Casimir inequalities for the spin-½ Heisenberg isosceles triangular tube

Each cell n ∈ ℤ has spins aₙ, bₙ and cₙ of length ½ (ħ = 1), and

H = Σₙ [4 (aₙ·aₙ₊₁ + bₙ·bₙ₊₁ + cₙ·cₙ₊₁) + 3 (aₙ·bₙ + bₙ·cₙ) + 2 aₙ·cₙ].

Bound the ground-state energy per cell, e, in exact rationals by adding angular momenta.

Bounds and percentage ranges are rounded outwards (lower ends down, upper ends up), but a fraction's decimal after ≈ is rounded to the nearest. The gap and percentages come from the printed bounds.

Averaged over n, let x = ⟨aₙ·aₙ₊₁ + cₙ·cₙ₊₁⟩/2, y = ⟨bₙ·bₙ₊₁⟩, z = ⟨aₙ·bₙ + bₙ·cₙ⟩/2 and u = ⟨aₙ·cₙ⟩, so that e = 8x + 4y + 6z + 2u. A block here is two groups of spins, with one coupling inside each and one between them. The pairs in a group of total length A add up to [A(A + 1) − Σs(s + 1)]/2, and groups of lengths A ≥ B have a scalar product in [−B(A + 1), AB]. A block's lowest level, averaged over its images under the lattice's symmetries, is a linear inequality on the means, and a linear program combines these.

Single bonds give x ≥ −3/4, y ≥ −3/4, z ≥ −3/4 and u ≥ −3/4, so e ≥ −6 − 3 − 9/2 − 3/2 = −15.

Blocks of three spins:
- a₂·(a₁ + a₃) ≥ −½×(1 + 1), so x ≥ −1/2 (the last optimum had −3/4).
- b₂·(b₁ + b₃) ≥ −½×(1 + 1), so y ≥ −1/2 (was −3/4).
- b₁·(a₁ + c₁) ≥ −½×(1 + 1), so z ≥ −1/2 (was −3/4).
- (a₁ + b₁ + c₁)² ≥ 3/4 (spin ½ or more) puts its three pairs' sum at or above (3/4 − 3×3/4)/2, so 2z + u ≥ −3/4 (was −9/4).
Then e = 8x + 4y + 2z + 2(2z + u) ≥ −4 − 2 − 1 − 3/2 = −17/2 = −8.5. An optimal point is x = −1/2, y = −1/2, z = −1/2, u = 1/4.

Blocks of four spins:
- a₂·(a₁ + b₂ + a₃) ≥ −½×(3/2 + 1), so 2x + z ≥ −5/4 (was −3/2).
Then e = 4x + 2(2x + z) + 4y + 2(2z + u) ≥ −2 − 5/2 − 2 − 3/2 = −8. An optimal point is x = −1/2, y = −1/2, z = −1/4, u = −1/4. Such blocks of five or six gain nothing in x, y, z and u alone.

Bring in the uncoupled p = ⟨aₙ·bₙ₊₁ + bₙ·aₙ₊₁ + bₙ·cₙ₊₁ + cₙ·bₙ₊₁⟩/4 and q = ⟨bₙ·bₙ₊₂⟩, which must cancel in the end:
- With b₁ + a₂ + c₂ + b₃ of length 0, 1 or 2, 4 b₂·(b₁ + a₂ + c₂ + b₃) + b₁·a₂ + b₁·c₂ + b₁·b₃ + a₂·c₂ + a₂·b₃ + c₂·b₃ is at least 0 − 3/2 = −3/2, −4 − 1/2 = −9/2 or −6 + 3/2 = −9/2, so 8y + 8z + u + 4p + q ≥ −9/2.
- With a₁ + c₁ of length 0 or 1, −2 b₂·(a₁ + c₁) + a₁·c₁ is at least 0 − 3/4 = −3/4 or −1 + 1/4 = −3/4, so u − 4p ≥ −3/4.
- b₁·b₃ ≤ ½×½, so q ≤ 1/4.
Then e = 8x + (1/2)(8y + 8z + u + 4p + q) + (2z + u) + (1/2)(u − 4p) − (1/2)q ≥ −4 − 9/4 − 3/4 − 3/8 − 1/8 = −15/2 = −7.5. An optimal point is x = −1/2, y = −3/8, z = −1/4, u = −1/4, p = 1/8, q = 1/4.

Bring in the uncoupled r = ⟨aₙ·cₙ₊₁ + cₙ·aₙ₊₁⟩/2 and t = ⟨aₙ·aₙ₊₂ + cₙ·cₙ₊₂⟩/2, which must cancel in the end:
- With a₁ + b₂ + c₂ + a₃ of length 0, 1 or 2, 4 a₂·(a₁ + b₂ + c₂ + a₃) + a₁·b₂ + a₁·c₂ + a₁·a₃ + b₂·c₂ + b₂·a₃ + c₂·a₃ is at least 0 − 3/2 = −3/2, −4 − 1/2 = −9/2 or −6 + 3/2 = −9/2, so 8x + 5z + 4u + 2p + 2r + t ≥ −9/2.
- With a₁ + b₂ + a₃ of length ½ or 3/2, 3 a₂·(a₁ + b₂ + a₃) + a₁·b₂ + a₁·a₃ + b₂·a₃ is at least −9/4 − 3/4 = −3 or −15/4 + 3/4 = −3, so 6x + 3z + 2p + t ≥ −3.
- With b₁ + c₁ of length 0 or 1, −2 a₂·(b₁ + c₁) + b₁·c₁ is at least 0 − 3/4 = −3/4 or −1 + 1/4 = −3/4, so z − 2p − 2r ≥ −3/4.
- a₁·a₃ ≤ ½×½, so t ≤ 1/4.
Then e = (44/9)x + (2/9)(8x + 5z + 4u + 2p + 2r + t) + (2/9)(6x + 3z + 2p + t) + (1/2)(8y + 8z + u + 4p + q) + (2/9)(z − 2p − 2r) + (11/18)(u − 4p) − (1/2)q − (4/9)t ≥ −22/9 − 1 − 2/3 − 9/4 − 1/6 − 11/24 − 1/8 − 1/9 = −65/9 ≈ −7.2222. An optimal point is x = −1/2, y = −17/36, z = −7/36, u = −1/12, p = 1/6, q = 1/4, r = 1/9, t = 1/4.

All two-group blocks of up to six among seven consecutive spins (ordered a₁, b₁, c₁, a₂, …), with 10 unknowns, stay at −65/9. The uncoupled p, q, r and t were picked with hindsight, by trying subsets of the means in this program's certificate.

From above, take products of blocks in which two groups at full length are coupled to their least total spin. The projection theorem gives the moments, and a bond between blocks has their product. Periods of 1, 2 and 3 cells were searched.
- Single spins, repeated every two cells: point a₁, c₁, b₂ up and b₁, a₂, c₂ down. Then x = −1/4, y = −1/4, z = −1/4 and u = 1/4, so e ≤ −4.
- Pairs, repeated every two cells: couple a₁ with a₂ to a singlet, so that ⟨a₁·a₂⟩ = −3/4; likewise b₁ with b₂; likewise c₁ with c₂. Then x = (−2×3/4 + 2×0)/4 = −3/8, y = (−3/4 + 0)/2 = −3/8, z = 0 and u = 0, so e ≤ −9/2 = −4.5.
- Up to four spins, repeated every two cells: couple a₁ with a₂ to a singlet, so that ⟨a₁·a₂⟩ = −3/4; couple b₁ + c₂ (spin 1) with c₁ + b₂ (spin 1) to a singlet, so that, for example, ⟨b₁·c₁⟩ = −1/2. Then x = (−3/4 + 2×0 − 1/2)/4 = −5/16, y = (−1/2 + 0)/2 = −1/4, z = (2×0 − 2×1/2)/4 = −1/4 and u = 0, so e ≤ −5.

Numerically, weighted clusters of 13 spins certify e ≥ −6.663 (2 s for the best cluster tried), and a matrix-product state of bond dimension 32 certifies e ≤ −6.266 (2 s). The gap between the rational bounds −65/9 and −5 is 2.22, about 35% of |e| ≈ 6.266. By the numerical bounds, the rational lower bound's own error is 25 to 44% of that gap.

The matrix-product state has x = −0.4090, y = −0.3687, z = −0.2717, u = 0.0551, p = 0.1681, q = 0.1698, r = −0.0528 and t = 0.1702 (uncertified). Its excess over −65/9, which includes its own error, is the sum of each inequality's slack times its multiplier:

inequality | slack | multiplier | product
x ≥ −1/2 | 0.0910 | 44/9 | 0.4449
8x + 5z + 4u + 2p + 2r + t ≥ −9/2 | 0.4907 | 2/9 | 0.1090
6x + 3z + 2p + t ≥ −3 | 0.2373 | 2/9 | 0.0527
8y + 8z + u + 4p + q ≥ −9/2 | 0.2741 | 1/2 | 0.1371
z − 2p − 2r ≥ −3/4 | 0.2477 | 2/9 | 0.0550
u − 4p ≥ −3/4 | 0.1327 | 11/18 | 0.0811
q ≤ 1/4 | 0.0802 | 1/2 | 0.0401
t ≤ 1/4 | 0.0798 | 4/9 | 0.0355

These products, from the rounded means, add up to 0.9554.

With coupling J on the u bonds, e = 8x + 4y + 6z + Ju. Keep to coupled pairs. Other blocks then matter too:
- b₂·(b₁ + a₂ + b₃) ≥ −½×(3/2 + 1), so 2y + z ≥ −5/4.
- a₂·(a₁ + c₂ + a₃) ≥ −½×(3/2 + 1), so 2x + u ≥ −5/4.

J | optimal x, y, z, u | e ≥
0 to 7 | −1/2, −1/2, −1/4, −1/4 | −15/2 − (1/4)J
7 to 16 | −1/4, −1/2, 0, −3/4 | −4 − (3/4)J